Periodic minorants for the fluxonium potential 4φ² − 10 cos φ − 5 cos 2φ

A Josephson junction shunted by an inductor, at zero flux, has H = 4n² + V in units of its charging energy, with V = 4φ² − 10 cos φ − 5 cos 2φ. Here n = −i d/dφ, and φ runs over the whole line. Bound the two lowest levels, E₀ and E₁.

Bounds, including those on π² and E₁ − E₀, are rounded outwards (lower ones down, upper ones up). Gaps come from the printed numbers.

Replacing the cosines by −15 leaves an oscillator of frequency 8, so E₀ ≥ −11.00 and E₁ ≥ −3.00. To do better, take a whole number M, put z = cos(φ/M), and keep the first J of the positive terms in φ² = M²[2(1 − z) + (1/3)(1 − z)² + (4/45)(1 − z)³ + …], for |φ| ≤ πM. Neumann cuts at ±πM only lower the levels, so in each parity the lesser of the inner level and the least V outside is a lower bound. With M = 2, V > 141.8 outside, as π² > 9.8, and J = 1 gives V ≥ −40z⁴ + 20z² − 32z + 37 inside. The inner problem's lowest even and odd states ψ have the sign of a factor G, so μₜ = ∫zᵗGψ dφ are moments of a positive measure (Handy and Bessis). Write (H − E)Gh(z) = GR, with primes for d/dz. Then ∫GRψ dφ = 0 is their recursion.
For E₀, with G = 1 and μ₀ = 1:
  R = (z² − 1)h″ + zh′ + (−40z⁴ + 20z² − 32z + 37 − E)h
  −40μₜ₊₄ + 20μₜ₊₂ − 32μₜ₊₁ + [(t² + 37) − E]μₜ − t(t − 1)μₜ₋₂ = 0
  μ₄ = 0.925 − 0.025E − 0.8μ₁ + 0.5μ₂
  μ₅ = 0.95μ₁ − 0.025Eμ₁ − 0.8μ₂ + 0.5μ₃
  μ₆ = (33 − E − 32μ₁ + 102μ₂ − 2Eμ₂ − 64μ₃)/80
At E = −7.2,
  h = z⁶ − 3z⁵ + 3.8z⁴ − 2.63z³ + 1.14z² − 0.332z + 0.055
  h′ = 6z⁵ − 15z⁴ + 15.2z³ − 7.89z² + 2.28z − 0.332
  h″ = 30z⁴ − 60z³ + 45.6z² − 15.78z + 2.28
  R = −40z¹⁰ + 120z⁹ − 132z⁸ + 13.2z⁷ + 206.6z⁶ − 368.52z⁵ + 303.52z⁴ − 123.036z³ + 21.072z² − 0.9864z + 0.151
R is positive for −1 < z < 1. As h > 0 too, the local energy E + R/h exceeds E, and E₀ > −7.2 (Barta).
For E₁, with G = sin(φ/4) and μ₀ = 1:
  R = (z² − 1)h″ + (2z + 1)h′ + (−40z⁴ + 20z² − 32z + 37.25 − E)h
  −40μₜ₊₄ + 20μₜ₊₂ − 32μₜ₊₁ + [0.25(4t² + 4t + 149) − E]μₜ + tμₜ₋₁ − t(t − 1)μₜ₋₂ = 0
  μ₄ = (149 − 4E − 128μ₁ + 80μ₂)/160
  μ₅ = (4 + 157μ₁ − 4Eμ₁ − 128μ₂ + 80μ₃)/160
  μ₆ = (133 − 4E − 112μ₁ + 426μ₂ − 8Eμ₂ − 256μ₃)/320
At E = 7.5,
  h = z⁸ − 2z⁷ + 1.4z⁶ − 0.2z⁵ − 0.13z³ + 0.13z² − 0.047z + 0.0117
  h′ = 8z⁷ − 14z⁶ + 8.4z⁵ − z⁴ − 0.39z² + 0.26z − 0.047
  h″ = 56z⁶ − 84z⁵ + 42z⁴ − 4z³ − 0.78z + 0.26
  R = −40z¹² + 80z¹¹ − 36z¹⁰ − 64z⁹ + 193.75z⁸ − 207.1z⁷ + 31.65z⁶ + 79.73z⁵ − 36.708z⁴ − 6.5275z³ + 5.9955z² − 0.82665z + 0.041075
R is positive for −1 < z < 1, with minimum 0.0020 at z ≈ 0.828. Also h > 0, so E₁ > 7.5.

The table has the best bounds found for other M and J too, each with an exactly checked h. Diagonalization guides the choice of M, E and the highest moment, and the times leave out the lower orders run first. The gap is from E₀'s lower bound to its best upper bound, which is given below, relative to E₁ − E₀ ≈ 14.9.

M | J | highest moment in either parity | E₀ ≥ | E₁ ≥ | gap | seconds
2 | 1 | 20 | −6.901 | 7.93 | 0.0013 | 0.4
2 | 2 | 20 | −6.88212 | 8.0462 | 6.1×10⁻⁵ | 0.4
3 | 1 | 32 | −6.8897 | 8.000 | 5.7×10⁻⁴ | 1
3 | 3 | 32 | −6.8812141 | 8.05558 | 4.8×10⁻⁷ | 1
4 | 4 | 40 | −6.881207003 | 8.0556946 | 5.3×10⁻⁹ | 3
5 | 8 | 48 | −6.88120764 | 8.05569594 | 4.8×10⁻⁸ | 5

For M = 3 and J = 3 the potential is −160z⁶ + 240z⁴ − 43.2z³ − 68.4z² − 75.6z + 92.2. Moments up to z⁸, z¹², z¹⁶, z²⁰, z²⁴ and z³² give E₀ ≥ −10.4, −7.28, −6.909, −6.8828, −6.881290 and −6.8812141.

From above, a Gaussian of variance v, and φ times it, have the energies
  1/v + 4v − 10 exp(−0.5v) − 5 exp(−2v)
  3/v + 12v − 10(1 − v) exp(−0.5v) − 5(1 − 4v) exp(−2v)

oscillator states of each parity | v | E₀ ≤ | E₁ ≤
1 | 0.25 | −6.857 | 8.39
4 | 0.25 | −6.881137 | 8.0573
12 | 0.25 | −6.881206924 | 8.05569607
45 | 0.2 | −6.881206924 | 8.05569607

So the best bounds put the transition energy E₁ − E₀ in [14.936902864, 14.936903073].